Envelope bounds from Coulomb and oscillator tangents

(a) A particle in three dimensions has H = −∇² + V with V = 8√(r² + 1) (ħ²/2m = 1). E(n, ℓ) is the level with n radial nodes and angular momentum ℓ. Enclose E(0, 0), E(0, 1) and E(1, 0).
(b) As in (a), with V = 8√(r² + 4).
(c) As in (a), with V = 8√(r² + 16).

Bounds are rounded outwards (lower ones down, upper ones up). Percentage gaps come from the rounded numbers as printed.

(a) Here V′ = 8r/√(r² + 1), and
  (r²V′)′ = 8r²(2r² + 3)/(r² + 1)^(3/2) ≥ 0
  (V′/r)′ = −8r/(r² + 1)^(3/2) ≤ 0
So V is convex in −1/r and concave in r². It lies above each tangent A − Z/r, with levels A − Z²/(2n + 2ℓ + 2)², and below each tangent B + ω²r², with levels B + ω(4n + 2ℓ + 3).

E(0, 0). The best Coulomb contact solves r³V′ = 2, near r = 0.747. At r = 3/4, Z = r²V′ = 27/10 and A = V + rV′ = 68/5, so E ≥ 68/5 − (27/20)² = 4711/400 > 11.77. For the oscillator r³V′ = 9/2 near 0.937. At r = 1, ω² = V′/(2r) = 2√2 and B = V − rV′/2 = 6√2, so E ≤ 6√2 + 3√(2√2) = 3·2^(3/4) + 6√2 < 13.54.

E(0, 1). The best Coulomb contact solves r³V′ = 8, near r = 1.10. At r = 9/8, Z = r²V′ = 729√145/1160 and A = V + rV′ = 226√145/145, so E ≥ 226√145/145 − (729√145/4640)² > 15.18. For the oscillator r³V′ = 25/2 near 1.26. At r = 4/3, ω² = V′/(2r) = 12/5 and B = V − rV′/2 = 136/15, so E ≤ 136/15 + 5√(12/5) = 136/15 + 2√15 < 16.82.

E(1, 0). The best Coulomb contact solves r³V′ = 8, near r = 1.10. At r = 1, Z = r²V′ = 4√2 and A = V + rV′ = 12√2, so E ≥ 12√2 − (√2)² = 12√2 − 2 > 14.97. For the oscillator r³V′ = 49/2 near 1.54. At r = 3/2, ω² = V′/(2r) = 8√13/13 and B = V − rV′/2 = 34√13/13, so E ≤ 34√13/13 + 7√(8√13/13) < 19.86.

The bounds, and their gap as a share of the state's kinetic energy, are
level | lower | upper | numerical (uncertified) | kinetic energy (uncertified) | gap
E(0, 0) | 11.77 | 13.54 | 13.345 | 2.43 | 73%
E(0, 1) | 15.18 | 16.82 | 16.575 | 3.79 | 43%
E(1, 0) | 14.97 | 19.86 | 19.326 | 4.84 | 101%

(b) Here V′ = 8r/√(r² + 4), and
  (r²V′)′ = 16r²(r² + 6)/(r² + 4)^(3/2) ≥ 0
  (V′/r)′ = −8r/(r² + 4)^(3/2) ≤ 0
So V is convex in −1/r and concave in r².

E(0, 0). The best Coulomb contact solves r³V′ = 2, near r = 0.859. At r = 4/5, Z = r²V′ = 256√29/725 and A = V + rV′ = 528√29/145, so E ≥ 528√29/145 − (128√29/725)² > 18.70. For the oscillator r³V′ = 9/2 near 1.06. At r = 1, ω² = V′/(2r) = 4√5/5 and B = V − rV′/2 = 36√5/5, so E ≤ 36√5/5 + 3√(4√5/5) < 20.12.

E(0, 1). The best Coulomb contact solves r³V′ = 8, near r = 1.24. At r = 5/4, Z = r²V′ = 125√89/178 and A = V + rV′ = 228√89/89, so E ≥ 228√89/89 − (125√89/712)² > 21.42. For the oscillator r³V′ = 25/2 near 1.40. At r = 3/2, ω² = V′/(2r) = 8/5 and B = V − rV′/2 = 82/5, so E ≤ 82/5 + 5√(8/5) = 82/5 + 2√10 < 22.73.

E(1, 0). The best Coulomb contact solves r³V′ = 8, near r = 1.24. At r = 4/3, Z = r²V′ = 256√13/117 and A = V + rV′ = 272√13/39, so E ≥ 272√13/39 − (64√13/117)² > 21.25. For the oscillator r³V′ = 49/2 near 1.68. At r = 5/3, ω² = V′/(2r) = 12√61/61 and B = V − rV′/2 = 388√61/183, so E ≤ 388√61/183 + 7√(12√61/61) < 25.24.

The bounds, and their gap as a share of the state's kinetic energy, are
level | lower | upper | numerical (uncertified) | kinetic energy (uncertified) | gap
E(0, 0) | 18.70 | 20.12 | 20.042 | 1.93 | 74%
E(0, 1) | 21.42 | 22.73 | 22.619 | 3.12 | 42%
E(1, 0) | 21.25 | 25.24 | 24.993 | 4.14 | 96%

(c) Here V′ = 8r/√(r² + 16), and
  (r²V′)′ = 16r²(r² + 24)/(r² + 16)^(3/2) ≥ 0
  (V′/r)′ = −8r/(r² + 16)^(3/2) ≤ 0
So V is convex in −1/r and concave in r².

E(0, 0). The best Coulomb contact solves r³V′ = 2, near r = 1.01. At r = 1, Z = r²V′ = 8√17/17 and A = V + rV′ = 144√17/17, so E ≥ 144√17/17 − (4√17/17)² > 33.98. For the oscillator r³V′ = 9/2 near 1.24. At r = 4/3, ω² = V′/(2r) = 3√10/10 and B = V − rV′/2 = 152√10/15, so E ≤ 152√10/15 + 3√(3√10/10) < 34.97.

E(0, 1). The best Coulomb contact solves r³V′ = 8, near r = 1.44. At r = 3/2, Z = r²V′ = 54√73/73 and A = V + rV′ = 328√73/73, so E ≥ 328√73/73 − (27√73/146)² > 35.89. For the oscillator r³V′ = 25/2 near 1.61. At r = 3/2, ω² = V′/(2r) = 8√73/73 and B = V − rV′/2 = 274√73/73, so E ≤ 274√73/73 + 5√(8√73/73) < 36.91.

E(1, 0). The best Coulomb contact solves r³V′ = 8, near r = 1.44. At r = 3/2, Z = r²V′ = 54√73/73 and A = V + rV′ = 328√73/73, so E ≥ 328√73/73 − (27√73/146)² > 35.89. For the oscillator r³V′ = 49/2 near 1.92. At r = 2, ω² = V′/(2r) = 2√5/5 and B = V − rV′/2 = 72√5/5, so E ≤ 72√5/5 + 7√(2√5/5) < 38.82.

The bounds, and their gap as a share of the state's kinetic energy, are
level | lower | upper | numerical (uncertified) | kinetic energy (uncertified) | gap
E(0, 0) | 33.98 | 34.97 | 34.945 | 1.45 | 68%
E(0, 1) | 35.89 | 36.91 | 36.873 | 2.38 | 43%
E(1, 0) | 35.89 | 38.82 | 38.736 | 3.25 | 90%